Limits on short-range order in an alloy on the hcp lattice

The infinite hcp lattice consists of the integer points (x, y, z) with x − y ≡ 0 mod 3 for even z and x − y ≡ 1 mod 3 for odd z, with metric R² = x² + xy + y² + 2z². A fraction θ of the sites hold solute atoms (n = 1), and the rest host atoms (n = 0). Each symmetry class of pairs has a mean P = ⟨nᵢnⱼ⟩ and a Warren–Cowley parameter α = (P − θ²)/(θ − θ²).

class | R² | example | pairs per site
1 | 3 | (0,0,0) to (1,1,0), Δz = 0 | 3
1′ | 3 | (0,0,0) to (1,0,1), Δz = ±1 | 3
2 | 6 | (0,0,0) to (0,2,1) | 3
3 | 8 | (0,0,0) to (0,0,2) | 1

Bound α₃ from both sides, over all arrangements with (θ, α₁, α₁′, α₂) = (1/2, 0.5, 0.1, −0.4), (1/5, −0.2, 0.1, −0.2), (1/2, −0.3, −0.3, 0.3), (1/4, −0.15, −0.3, 0.2) or (1/2, −0.3, −0.05, −0.15).

An inequality that holds in every state of a small cluster can be averaged over all the cluster's symmetry images. That makes it a linear constraint on the moments (θ, P₁, P₁′, P₂, P₃) in any configuration, periodic or not. Below, a, b, c, … are the values on a cluster's sites, in order, and brackets give the classes of their pairs. Coexisting domains of periodic structures attain any weighted mean of their moments.

For (1/2, 0.5, 0.1, −0.4), P = (1 + α)/4.
On the equilateral triangle a (0,0,0), b (1,1,0), c (−1,2,0) [all pairs in class 1], the integer N = a+b+c has ⟨N⟩ = 3θ and ⟨N²⟩ = 3θ + 6P₁, so (N−1)(N−2) ≥ 0 gives L₁ = 1 − 3θ + 3P₁ ≥ 0.
P₁ = (3θ + L₁ − 1)/3 ≥ 1/6, so α₁ ≥ −1/3. Let I be solute atoms only where x + y ≡ 0 mod 3 (6-site cell, space group Cmcm), with moments (1/3, 0, 1/9, 1/9, 1/3). Let II be host atoms only where x ≡ 0 mod 3 (6-site cell, space group Cmcm), with moments (2/3, 1/3, 4/9, 4/9, 2/3). The mixture (1/2) I + (1/2) II attains it.
On (0,0,0), (1,1,0) [in class 1], L₂ = ⟨a(1−b)⟩ = θ − P₁ ≥ 0.
P₁ = θ − L₂ ≤ 1/2, so α₁ ≤ 1. Let III be the pure host, with moments (0, 0, 0, 0, 0). Let IV be the pure solute, with moments (1, 1, 1, 1, 1). The mixture (1/2) III + (1/2) IV attains it.

Now fix α₁ = 0.5, so that P₁ = 3/8.
On the equilateral triangle a (0,0,0), b (1,1,0), c (1,0,1) [ab in class 1; ac, bc in 1′], (a+b+c−1)(a+b+c−2) ≥ 0 gives L₃ = 1 − 3θ + P₁ + 2P₁′ ≥ 0.
P₁′ = (3θ + L₃ − 1 − P₁)/2 ≥ 1/16, so α₁′ ≥ −3/4. Let V be solute atoms only where x + y ≡ 0 mod 2 (4-site cell, B19 order), with moments (1/2, 1/6, 1/6, 1/2, 1/2). Let VI be solute atoms only where z ≡ 0 mod 2 (2-site cell, space group P-6m2), with moments (1/2, 1/2, 0, 0, 1/2). The mixture (3/8) V + (5/8) VI attains it.
On the sites of L₃, (a+b−c)(a+b−c−1) ≥ 0 gives L₄ = θ + P₁ − 2P₁′ ≥ 0.
P₁′ = (θ + P₁ − L₄)/2 ≤ 7/16, so α₁′ ≤ 3/4. Let VII be solute atoms only where x + y + z ≡ 0 mod 2 (4-site cell, space group Pmmn), with moments (1/2, 1/6, 1/3, 0, 1/2). The mixture (5/16) III + (3/8) VII + (5/16) IV attains it.

Now fix α₁′ = 0.1, so that P₁ = 3/8 and P₁′ = 11/40.
On (0,0,0), (1,1,0), (0,2,1) [ab in 1; bc in 1′; ac in 2], (a−b+c)(a−b+c−1) ≥ 0 gives L₅ = θ − P₁ − P₁′ + P₂ ≥ 0.
P₂ = P₁ + P₁′ + L₅ − θ ≥ 3/20, so α₂ ≥ −2/5. The mixture (3/20) III + (3/8) VII + (13/40) VI + (3/20) IV attains it.
On the sites of L₅, (b+c−a)(b+c−a−1) ≥ 0 gives L₆ = θ − P₁ + P₁′ − P₂ ≥ 0.
P₂ = θ − P₁ + P₁′ − L₆ ≤ 2/5, so α₂ ≤ 3/5. The mixture (17/80) III + (3/8) V + (1/5) VI + (17/80) IV attains it.

Now fix α₂ = −0.4, so that P₁ = 3/8, P₁′ = 11/40 and P₂ = 3/20.
On (0,0,0), (0,2,1), (0,0,2) [ab, bc in 2; ac in 3], (a+b+c−1)(a+b+c−2) ≥ 0 gives L₇ = 1 − 3θ + 2P₂ + P₃ ≥ 0.
P₃ = 3θ + L₇ − 1 − 2P₂ ≥ 1/5, so α₃ ≥ −1/5. Let VIII be solute atoms only where z ≡ 0, 3 mod 4 (4-site cell, space group P-3m1), with moments (1/2, 1/2, 1/4, 1/4, 0). The mixture (3/8) VII + (1/40) VI + (3/5) VIII attains it.
On (0,0,0), (0,0,2) [in class 3], L₈ = ⟨b(1−a)⟩ = θ − P₃ ≥ 0.
P₃ = θ − L₈ ≤ 1/2, so α₃ ≤ 1. The mixture (3/20) III + (3/8) VII + (13/40) VI + (3/20) IV attains it. These bounds on α₃ span 60% of a lone pair's range, −1 to 1.

For (1/5, −0.2, 0.1, −0.2), P = (1 + 4α)/25, so P₁ = 1/125, P₁′ = 7/125 and P₂ = 1/125.
Trivially P₃ ≥ 0, so α₃ ≥ −1/4. Let IX be solute atoms only where 2x − z ≡ 1 mod 6 (6-site cell, space group R32), with moments (1/6, 0, 0, 0, 0). Let X be solute atoms only at (0,0,0), (1,0,1), with periods (1,1,2), (1,1,−2), (−2,4,0) (8-site cell, space group C2/c), with moments (1/4, 0, 1/12, 0, 0). Let XI be solute atoms only where 4x + 3z ≡ 0, 1, 3, 10 mod 12 (12-site cell, space group C2/c), with moments (1/3, 0, 1/9, 1/9, 0). Let XII be solute atoms only at (2,1,−1), (0,0,0), (1,1,0), (1,0,1), (0,3,2), (0,2,3), (1,3,3), (3,0,4), with periods (2,2,0), (−2,4,0), (0,0,6) (24-site cell, space group Cmce), with moments (1/3, 1/18, 5/36, 0, 0). The mixture (23/125) III + (33/125) IX + (42/125) X + (9/125) XI + (18/125) XII attains it.
P₃ = θ − L₈ ≤ 1/5, so α₃ ≤ 1. Let XIII be solute atoms only where 2x + 3z ≡ 1 mod 6 (6-site cell, space group P-62m), with moments (1/6, 0, 0, 0, 1/6). Let XIV be solute atoms only at (0,0,0), (2,1,1), with periods (0,0,2), (2,2,0), (−2,4,0) (8-site cell, space group Cmcm), with moments (1/4, 0, 1/12, 0, 1/4). The mixture (4/25) III + (42/125) XIII + (48/125) XIV + (9/125) I + (6/125) VII attains it. These bounds on α₃ span 100% of a lone pair's range, −1/4 to 1.

For (1/2, −0.3, −0.3, 0.3), P = (1 + α)/4, so P₁ = 7/40, P₁′ = 7/40 and P₂ = 13/40.
On the triangular bipyramid a (1,0,−1), b (2,−1,0), c (0,0,0), d (1,1,0), e (1,0,1) [bc, bd, cd in 1; ab, ac, ad, be, ce, de in 1′; ae in 3], N = a+b+c+d+e has ⟨N⟩ = 5θ and ⟨N²⟩ = 5θ + 6P₁ + 12P₁′ + 2P₃, so (N−2)(N−3) ≥ 0 gives L₉ = 3 − 10θ + 3P₁ + 6P₁′ + P₃ ≥ 0.
P₃ = 10θ + L₉ − 3 − 3P₁ − 6P₁′ ≥ 17/40, so α₃ ≥ 7/10. Let XV be solute atoms only where y + 2z ≡ 0, 1 mod 4 (8-site cell, space group Pnma), with moments (1/2, 1/6, 1/6, 1/3, 1/2). Let XVI be solute atoms only where 2x + 2y + z ≡ 0, 3 mod 4 (4-site cell, space group C2/m), with moments (1/2, 1/6, 1/4, 1/4, 0). The mixture (3/4) XV + (3/40) V + (3/20) XVI + (1/40) VI attains it.
P₃ = θ − L₈ ≤ 1/2, so α₃ ≤ 1. The mixture (3/4) XV + (3/20) V + (3/40) VII + (1/40) VI attains it. These bounds on α₃ span 15% of a lone pair's range, −1 to 1. They rule out α₃ = 0.

For (1/4, −0.15, −0.3, 0.2), P = (1 + 3α)/16, so P₁ = 11/320, P₁′ = 1/160 and P₂ = 1/10.
On the sites of L₉, N = a+b+c+d+e has ⟨N⟩ = 5θ and ⟨N²⟩ = 5θ + 6P₁ + 12P₁′ + 2P₃, so (N−1)(N−2) ≥ 0 gives L₁₀ = 1 − 5θ + 3P₁ + 6P₁′ + P₃ ≥ 0.
P₃ = 5θ + L₁₀ − 1 − 3P₁ − 6P₁′ ≥ 7/64, so α₃ ≥ 1/4. Let XVII be solute atoms only where 2x − z ≡ 0 mod 5 (10-site cell, space group C2/c), with moments (1/5, 0, 0, 1/15, 0). Let XVIII be solute atoms only where y + 2z ≡ 0 mod 4 (8-site cell, space group Pmmn), with moments (1/4, 0, 0, 1/6, 1/4). Let XIX be solute atoms only at (0,0,0), (0,2,1), with periods (0,0,2), (2,2,0), (−2,4,0) (8-site cell, D0₁₉ order), with moments (1/4, 0, 0, 1/4, 1/4). Let XX be solute atoms only where 2x + 2y + z ≡ 0 mod 4 (4-site cell, space group Imm2), with moments (1/4, 1/12, 0, 0, 0). The mixture (3/32) XVII + (21/80) XVIII + (7/40) XIX + (33/80) XX + (9/160) XI attains it.
P₃ = θ − L₈ ≤ 1/4, so α₃ ≤ 1. Let XXI be solute atoms only where 2x + 3z ≡ 1, 3 mod 6 (6-site cell, space group P-62m), with moments (1/3, 1/6, 0, 0, 1/3). The mixture (21/80) XIII + (3/10) XVIII + (7/40) XIX + (9/160) I + (33/160) XXI attains it. These bounds on α₃ span 56% of a lone pair's range, −1/3 to 1. They rule out α₃ = 0.

For (1/2, −0.3, −0.05, −0.15), P = (1 + α)/4, so P₁ = 7/40, P₁′ = 19/80 and P₂ = 17/80.
On a (1,0,−1), b (1,−2,0), c (2,−1,0), d (0,0,0), e (3,0,0), f (1,1,0), g (−1,2,0), k (1,0,1), add these lines, whose means follow the arrows:
  −2(b + e + g) − 3(c + d + f) − 4(a + k) → −23θ
  bc + bd + cd + ce + cf + df + dg + ef + fg → 9P₁
  ac + ad + af + ck + dk + fk → 6P₁′
  ab + ae + ag + bk + ek + gk → 6P₂
  2ak → 2P₃
Over 2⁸ states the least sum is −7, so L₁₁ = 7 − 23θ + 9P₁ + 6P₁′ + 6P₂ + 2P₃ ≥ 0.
P₃ = (23θ + L₁₁ − 7 − 9P₁ − 6P₁′ − 6P₂)/2 ≥ 9/80, so α₃ ≥ −11/20. Let XXII be solute atoms only where 2x − z ≡ 0, 3, 5 mod 6 (6-site cell, space group C2), with moments (1/2, 1/6, 2/9, 2/9, 1/6). The mixture (9/20) XXII + (9/20) XVI + (3/40) VII + (1/40) VI only reaches −1/2.
P₃ = θ − L₈ ≤ 1/2, so α₃ ≤ 1. The mixture (3/10) XV + (9/40) V + (9/20) VII + (1/40) VI attains it. These bounds on α₃ span 78% of a lone pair's range, −1 to 1.

The searches whose results were kept took 0.2 s, with candidate clusters and inequalities already listed.